Deep tunnelling of CD₃ in methoxyacetonitrile

The CD₃ group of methoxyacetonitrile (SMILES COCC#N), with the dihedral C–C–O–C near 70°, turns about its C–O bond. In cm⁻¹, on 2π-periodic functions,

H = −2.75 d²/dφ² + V, V = 877(1 − cos 3φ)/2 − (1 − cos 6φ)/2.

V was fitted to MP2/def2-TZVP energies along a relaxed scan, and F = 2.75 comes from the reduced moment of inertia; the rounded numbers define H.

The ground state, of energy E₀, has period 2π/3. The lowest level whose state gains a phase exp(2πi/3) over that angle lies higher by δ. Bound δ without subtracting two energies. All claims are about this model, not about experiment.

Bounds on E₀, δ and the integrals M and R are rounded outwards (lower ones down, upper ones up), but the tabulated q± and ψ± to the nearest. Ratios, percentages and bounds on δ come from the printed numbers.

Put θ = 3φ, let ψ be the ground state, and write M = ∫ψ² dθ and R = ∫ψ⁻² dθ over one period. Write the other state as fψ, with f(θ + 2π) = exp(2πi/3)f(θ). Then δ = min 24.75∫ψ²|f′|²/∫ψ²|f|². Over any period f changes by √3|f|, so by Cauchy–Schwarz 3|f|² ≤ R∫ψ²|f′|², and δ ≥ 74.25/(MR). Since 4·1 < 877, V rises all the way from θ = 0 to π, and ψ falls. Now try f = 1 + (exp(2πi/3) − 1)t, with t(θ) = R⁻¹∫₀^θ ψ⁻². It has |f|² = 1 − 3t(1 − t), and ψ²t ≤ θ/R up to π, so ∫ψ²|f|² ≥ M − 3π²/R and δ ≤ 74.25/(MR − 3π²).

A rough E₀ is enough. With c = cos θ, exp(2.84c) has local energy 237.8764 − 368.21c + 200.6236c² ≥ 68.9, which is Barta's lower bound. The state cos^10(θ/2) has ⟨c⟩ = 10/11 and energy 24.75·10²/76 + 877/22 − 21/(11·12) ≈ 32.57 + 39.86 − 0.16. So 68.9 ≤ E₀ ≤ 72.3.

Start at the barrier top with ψ = 1, ψ′ = 0, and follow ψ″ = qψ, q = (V − E₀)/24.75, into the well. By Sturm's comparison a larger q makes ψ larger. On 6 steps of 30°, use q₊ = (max V − 68.9)/24.75 or q₋ = (min V − 72.3)/24.75, with values of ψ± at each step's end:

θ | V | q₋ | q₊ | ψ₋ | ψ₊
180° to 150° | 877.0 to 818.0 | 30.13 | 32.65 | 8.88 | 9.99
150° to 120° | 818.0 to 657.0 | 23.62 | 30.27 | 120 | 181
120° to 90° | 657.0 to 437.5 | 14.76 | 23.76 | 1010 | 2470
90° to 60° | 437.5 to 218.5 | 5.907 | 14.89 | 4600 | 21100
60° to 30° | 218.5 to 58.5 | −0.5577 | 6.044 | 10200 | 96600
30° to 0° | 58.5 to 0.0 | −2.921 | −0.4203 | held | 217000

The first entries are cosh(5.489π/6) and cosh(5.714π/6). ψ₋ is held constant from the step on which it would turn down, since the true ψ keeps rising. Integrating exactly, M ≤ 2∫ψ₊² ≤ 3.10×10¹⁰ and R ≤ 2∫ψ₋⁻² ≤ 0.365, which already proves δ ≥ 6.56×10⁻⁹ cm⁻¹. The table refines the steps, and its starred rows use 71.934 ≤ E₀ ≤ 71.935, from 13 plane waves and a Schur complement.

steps | M | R | δ | upper/lower | time
6 | [1.77×10⁸, 3.10×10¹⁰] | [0.350, 0.365] | [6.56×10⁻⁹, 1.20×10⁻⁶] | 180 | 1 ms
20 | [1.27×10⁹, 6.32×10⁹] | [0.3503, 0.3528] | [3.33×10⁻⁸, 1.67×10⁻⁷] | 5.0 | 2 ms
100 | [2.34×10⁹, 3.52×10⁹] | [0.3506, 0.3517] | [5.99×10⁻⁸, 9.06×10⁻⁸] | 1.51 | 8 ms
500 | [2.64×10⁹, 3.13×10⁹] | [0.35072, 0.35153] | [6.74×10⁻⁸, 8.02×10⁻⁸] | 1.19 | 40 ms
2500 | [2.71×10⁹, 3.06×10⁹] | [0.35074, 0.35151] | [6.90×10⁻⁸, 7.82×10⁻⁸] | 1.13 | 200 ms
2500* | [2.744×10⁹, 2.778×10⁹] | [0.351415, 0.351427] | [7.605×10⁻⁸, 7.701×10⁻⁸] | 1.013 | 200 ms
20000* | [2.7585×10⁹, 2.7628×10⁹] | [0.3514203, 0.3514219] | [7.647×10⁻⁸, 7.660×10⁻⁸] | 1.0017 | 1.4 s

At 2500 steps the rough E₀ accounts for 89% of ln(upper/lower). In the end E₀ is known to 0.001 cm⁻¹ and δ to 1.3×10⁻¹⁰, or 0.17% of itself; subtraction would need both levels to 12 digits (uncertified, it gives 7.6535×10⁻⁸). Half a tunnelling period of the CD₃ group in methoxyacetonitrile is about 0.00022 s. Mathieu's deep-well formula 148.5·√(2/π)·s^(3/4)·exp(−4√s), with s = 877/24.75 ≈ 35.4343 and the term −1(1 − cos 6φ)/2 ignored, gives 7.85×10⁻⁸, or 1.03 times the lower bound.

Gaps and ratios use the printed bounds unless stated. Intermediate decimals and uncertified values are each rounded from full precision. The final bounds are the row with 20000 steps, and the worked staircase is the first row.